A stack of four layers of electrons

Fermions with the Coulomb interaction fill parallel planes, each with density 1/(πr_s²) and a neutralizing background in that plane, with no tunnelling. In Hartree units, we bound the ground-state energy per particle, ε, for d = 15, 30 and 100.

Layer | Height z | Charge | r_s | Flavours | Principal masses
1 | 0 | −1 | 40 | 4 | 5
2 | d | −1 | 60 | 1 | 1
3 | 2d | −1 | 50 | 4 | 2
4 | 3d | −1 | 30 | 2 | 2, 18

Bounds on ε are rounded outwards (lower ones down, upper ones up). Gaps and the trial's gain come from the printed numbers.

A layer with ν flavours has kinetic energy at least t = 1/(ν m r_s²), and its Fermi sea has the exchange energy −8/(3π√ν r_s), with m the masses' geometric mean and exchange reduced by the ellipse. From above, each layer is independently a sea, a polarized sea or a crystal (a polarized determinant of Gaussians on a triangular lattice). Let x be its share of the particles.

Layer | Share x | t | Exchange | Best state | Kinetic | Potential
1 | 225/869 | 0.0000312 | −0.0106 | crystal | 0.000778 | −0.02682
2 | 100/869 | 0.000278 | −0.0141 | crystal | 0.00106 | −0.01751
3 | 144/869 | 0.0000500 | −0.00849 | crystal | 0.000901 | −0.02119
4 | 400/869 | 0.0000926 | −0.0186 | crystal | 0.00139 | −0.03532
So Σxt = 0.00009 and ε ≤ −0.0276.

From below (Onsager, Lieb–Narnhofer), smear each charge of layer i, and its background, over a ball of radius Rᵢ, and let zᵢⱼ be the layers' distances. By Newton's theorem that can only lower repulsion. The smeared energy is positive, once the self-energies 3x/(5R) are added. A sheet's potential is −2πn|z|, so unsmearing the backgrounds costs xᵢ⟨|zᵢⱼ + h − h′| − zᵢⱼ⟩/r_s,j² for each ordered pair of layers, h and h′ being heights in their balls. Within a layer that's 18xR/(35r_s²). For hollow shells 3/5 and 18/35 become 1/2 and 2/3.

d = 15 | 1 | 2 | 3 | 4
R | 34 | 30 | 27 | 28
R/r_s | 0.85 | 0.50 | 0.54 | 0.93
self-energy | 0.00457 | 0.00230 | 0.00368 | 0.00986
own background | 0.00283 | 0.00049 | 0.00092 | 0.00736
The overlap 3–4 (27 + 28 > 15) costs 0.00140, 1–2 (34 + 30 > 15) costs 0.00080, 2–3 (30 + 27 > 15) costs 0.00038, 1–3 (34 + 27 > 30) costs 0.00018, 2–4 (30 + 28 > 30) costs 0.00016 and 1–4 (34 + 28 > 45) costs 0.00003. So ε ≥ 0.00009 − 0.02041 − 0.01160 − 0.00295, which certifies −0.0349.

d = 30 | 1 | 2 | 3 | 4
R | 39 | 39 | 35 | 31
R/r_s | 0.98 | 0.65 | 0.70 | 1.0
self-energy | 0.00398 | 0.00177 | 0.00284 | 0.00891
own background | 0.00325 | 0.00064 | 0.00119 | 0.00815
The overlap 3–4 (35 + 31 > 30) costs 0.00047, 1–2 (39 + 39 > 30) costs 0.00037 and 2–3 (39 + 35 > 30) costs 0.00019. The remaining overlaps 1–3 and 2–4 together cost less than 0.00001. So ε ≥ 0.00009 − 0.01750 − 0.01323 − 0.00104, which certifies −0.0317.

d = 100 | 1 | 2 | 3 | 4
R | 43 | 65 | 54 | 32
R/r_s | 1.1 | 1.1 | 1.1 | 1.1
self-energy | 0.00361 | 0.00106 | 0.00184 | 0.00863
own background | 0.00358 | 0.00107 | 0.00184 | 0.00842
The overlaps 1–2 and 2–3 together cost less than 0.00001. So ε ≥ 0.00009 − 0.01514 − 0.01491 − 0.00001, which certifies −0.0300.

ε ≥ | d = 15 | d = 30 | d = 100
equal shells | −0.0367 (R = 23) | −0.0333 (R = 27) | −0.0320 (R = 31)
unequal shells | −0.0365 | −0.0331 | −0.0312
unequal balls | −0.0349 | −0.0317 | −0.0300
best gap/0.0277, the trial's gain over Σxt | 26% | 15% | 8.7%